An electron in a layer with image forces and a magnetic field: local-energy bounds

In effective atomic units, H = −½ d²/dz² − 0.25/z + 0.005z² acts in the 1D continuum region 0 < z < 6, with ψ = 0 on both walls. The 1/z term is the attraction to an image charge. A magnetic field B = 0.1 lies in the plane of the walls, and the momentum along them centres its parabola at z = 0. Bound E, the lowest level, from both sides.

Bounds, including intermediate ones, are rounded outwards (lower ones down, upper ones up). Gaps and shortfalls come from the printed numbers.

The term 0.005z² is at least 0. Removing the wall at z = 6 lowers every level, to the Coulomb level n = 1, so E ≥ −0.25²/(2·1²) = −0.03125. A share 0.48 of the kinetic energy holds −0.25/z above its level n = 1, −0.03125/0.48. The other 0.52 sees the empty cavity, whose lowest level exceeds 0.137, so E ≥ 0.52·0.137 − 0.03125/0.48 ≥ 0.006135. The tangent 0.25/z ≤ (1/8)/z² + 1/8 turns the empty cavity's Bessel order 1/2 into 0. That function's first positive zero exceeds 2.404, so E ≥ 2.404²/72 − 1/8 ≥ −0.04474.

Put z = 6x and write ψ = f(x). On 0 < x < 1,
  Hf = [−25x f″ − (75 − 324x³)f]/(1800x).
The boundary conditions are f(0) = 0 and f(1) = 0. If f > 0 inside, E lies between the extremes of the local energy e = Hf/f (Barta). For e to stay finite, f needs f″(0) = −3f′(0) and f″(1) = 0.

Degree 3 allows:
  f = x(1 − x)(2 − x) = 2x − 3x² + x³,
  f′ = 2 − 6x + 3x²,
  f″ = −6 + 6x,
  1800x·Hf = 75x² − 75x³ + 648x⁴ − 972x⁵ + 324x⁶,
  e = (25 + 216x² − 108x³)/(1200 − 600x).
Expand both polynomials in x^j(1 − x)^(3 − j):
j | numerator | denominator | ratio
0 | 25 | 1200 | 0.021
1 | 75 | 3000 | 0.025
2 | 291 | 2400 | 0.121
3 | 133 | 600 | 0.222
The denominators are positive, so f has no other zero and e is a weighted mean of the ratios. Rows 0 and 3, rounded outwards, prove 0.020 ≤ E ≤ 0.222.

Degree 5 does better:
  f = x(1 − x)(14 − 7x − 8x² + 6x³) = 14x − 21x² − x³ + 14x⁴ − 6x⁵,
  f′ = 14 − 42x − 3x² + 56x³ − 30x⁴,
  f″ = −42 − 6x + 168x² − 120x³,
  1800x·Hf = 1725x² − 4125x³ + 6486x⁴ − 6354x⁵ − 324x⁶ + 4536x⁷ − 1944x⁸,
  e = (575 − 800x + 1362x² − 756x³ − 864x⁴ + 648x⁵)/(8400 − 4200x − 4800x² + 3600x³).
Expand both polynomials in x^j(1 − x)^(5 − j):
j | numerator | denominator | ratio
0 | 575 | 8400 | 0.0685
1 | 2075 | 37800 | 0.0549
2 | 3912 | 62400 | 0.0627
3 | 4280 | 48000 | 0.0892
4 | 1385 | 18000 | 0.0769
5 | 165 | 3000 | 0.0550
Rows 1 and 3, rounded outwards, prove 0.0548 ≤ E ≤ 0.0892. Subdivision sharpens that to 0.0550 ≤ E ≤ 0.0748, with e least at x = 1.

The next level is Δ ≈ 0.407 higher. Polynomials fitted to flatten e about a numerical solution's energy, checked exactly, give:
degree | lower | upper | gap/Δ | seconds
5 | 0.059 | 0.077 | 0.044 | 0.007
7 | 0.0658 | 0.0692 | 0.0084 | 0.009
9 | 0.067433 | 0.067528 | 2.3e-4 | 0.01
11 | 0.0674763 | 0.0674806 | 1.1e-5 | 0.02
14 | 0.0674784263 | 0.0674784345 | 2.0e-8 | 0.03

At E ≈ 0.067478 the eigenfunction's series begins x − 1.5x² − 0.0597x³ + 0.622x⁴ + 0.569x⁵, and f/14 begins x − 1.5x² − 0.0714x³ + x⁴ − 0.429x⁵. The printed f of degree 5 has ⟨z⟩ ≈ 2.555, against 2.534 for the eigenfunction (both uncertified). Its bounds are 0.049 Δ apart, while its mean energy is only 9.4e-5 Δ above E (from unrounded values). The comparison bounds fall short of the best upper bound by 0.24 Δ (free atom), 0.15 Δ (shared kinetic energy) and 0.28 Δ (inverse-square tangent).

The lowest level of H + gz is concave in g, with slope ⟨z⟩. Local-energy bounds put it above 0.0700099 at g = 0.001, above 0.0649413 at g = −0.001 and below 0.0674785 at g = 0. The two chords give 2.5314 ≤ ⟨z⟩ ≤ 2.5372.